Ground-state phase diagram of the hard-core lattice gas on the chain

The infinite chain has a site at every integer x, and R is the distance between two sites. Each site has an occupation n = 0 or 1, and H = Σ V nᵢnⱼ − Σ μ nᵢ, counting each pair once, with couplings labelled by symmetry class. No two particles may form a pair of class 1, 2, 3, 4 or 5.

class | R² | example | pairs per site
1 | 1 | 0 to 1 | 1
2 | 4 | 0 to 2 | 1
3 | 9 | 0 to 3 | 1
4 | 16 | −3 to 1 | 1
5 | 25 | −4 to 1 | 1
6 | 36 | −4 to 2 | 1
8 | 64 | −5 to 3 | 1
9 | 81 | −6 to 3 | 1

Bound the ground-state energy per site, E₀, for all real V₆, V₈, V₉ and μ.

With spatial averages θ = ⟨n⟩ and P = ⟨nᵢnⱼ⟩, the energy per site is E = −μθ + V₆P₆ + V₈P₈ + V₉P₉. An inequality that holds in every state of a small cluster can be averaged over all the cluster's symmetry images. That makes it a linear constraint on these moments in any configuration, periodic or not. Below, a, b, c, … are the values on a cluster's sites, in order, and brackets give the classes of their pairs.

On the straight row a at −6, b at 0, c at 2, d at 3 [bc, bd, cd excluded; ab in class 6; ac in 8; ad in 9], the integer N = b+c+d−a has ⟨N⟩ = 2θ and ⟨N²⟩ = 4θ − 2P₆ − 2P₈ − 2P₉, so N(N−1) ≥ 0 gives L₁ = θ − P₆ − P₈ − P₉ ≥ 0.
On the straight row a at −4, b at −3, c at −2, d at −1, e at 0, f at 1, g at 2, k at 3, l at 4, m at 5, add these lines, whose means follow the arrows:
  a + m − 2(b + c + d + e + f + g + k + l) → −14θ
  2(bk + cl) − (ag + dm) → 2P₆
  −(al + bm) → −2P₈
  −4am → −4P₉
  2bl − (ak + cm) → 0, in a further class 7, with R² = 49
Over 21 allowed states the least sum is −2, so L₂ = 1 − 7θ + P₆ − P₈ − 2P₉ ≥ 0.

These, with the obvious P₆ ≥ 0, P₈ ≥ 0 and P₉ ≥ 0, enclose a polytope with 5 vertices. As E is linear, its least value at a vertex bounds E₀ from below.

vertex | k with Lₖ = 0 | θ | P₆ | P₈ | P₉ | E
I | 1 | 0 | 0 | 0 | 0 | 0
II | 1, 2 | 1/6 | 1/6 | 0 | 0 | (V₆ − μ)/6
III | 2 | 1/7 | 0 | 0 | 0 | −μ/7
IV | 1, 2 | 1/8 | 0 | 1/8 | 0 | (V₈ − μ)/8
V | 1, 2 | 1/9 | 0 | 0 | 1/9 | (V₉ − μ)/9

Periodic structures realize these:
I: the empty lattice.
II: particles only where x ≡ 0 mod 6 (6-site cell).
III: particles only where x ≡ 0 mod 7 (7-site cell).
IV: particles only where x ≡ 0 mod 8 (8-site cell).
V: particles only where x ≡ 0 mod 9 (9-site cell).

As all 5 are realized, the bound is always exact. A realized vertex is a ground state wherever no adjacent vertex (in brackets) is lower, for example:
III: μ ≥ 0 (I), 7V₆ ≥ μ (II), 7V₈ + μ ≥ 0 (IV), 7V₉ + 2μ ≥ 0 (V).
IV: μ ≥ V₈ (I), 4V₆ ≥ 3V₈ + μ (II), 7V₈ + μ ≤ 0 (III), 8V₉ + μ ≥ 9V₈ (V).
V: μ ≥ V₉ (I), 3V₆ ≥ 2V₉ + μ (II), 7V₉ + 2μ ≤ 0 (III), 9V₈ ≥ 8V₉ + μ (IV).

The last table starts from the box in which each moment has its own range, and admits the Lₖ by cluster size. It counts the region's vertices and those that a structure realizes. The searches whose results were kept took 0.06 s, with candidate clusters and inequalities already listed.

inequalities | vertices | realized | relative volume
none | 16 | 1 | 72600
up to 4 sites | 5 | 1 | 3020
up to 10 sites | 5 | 5 | 1.00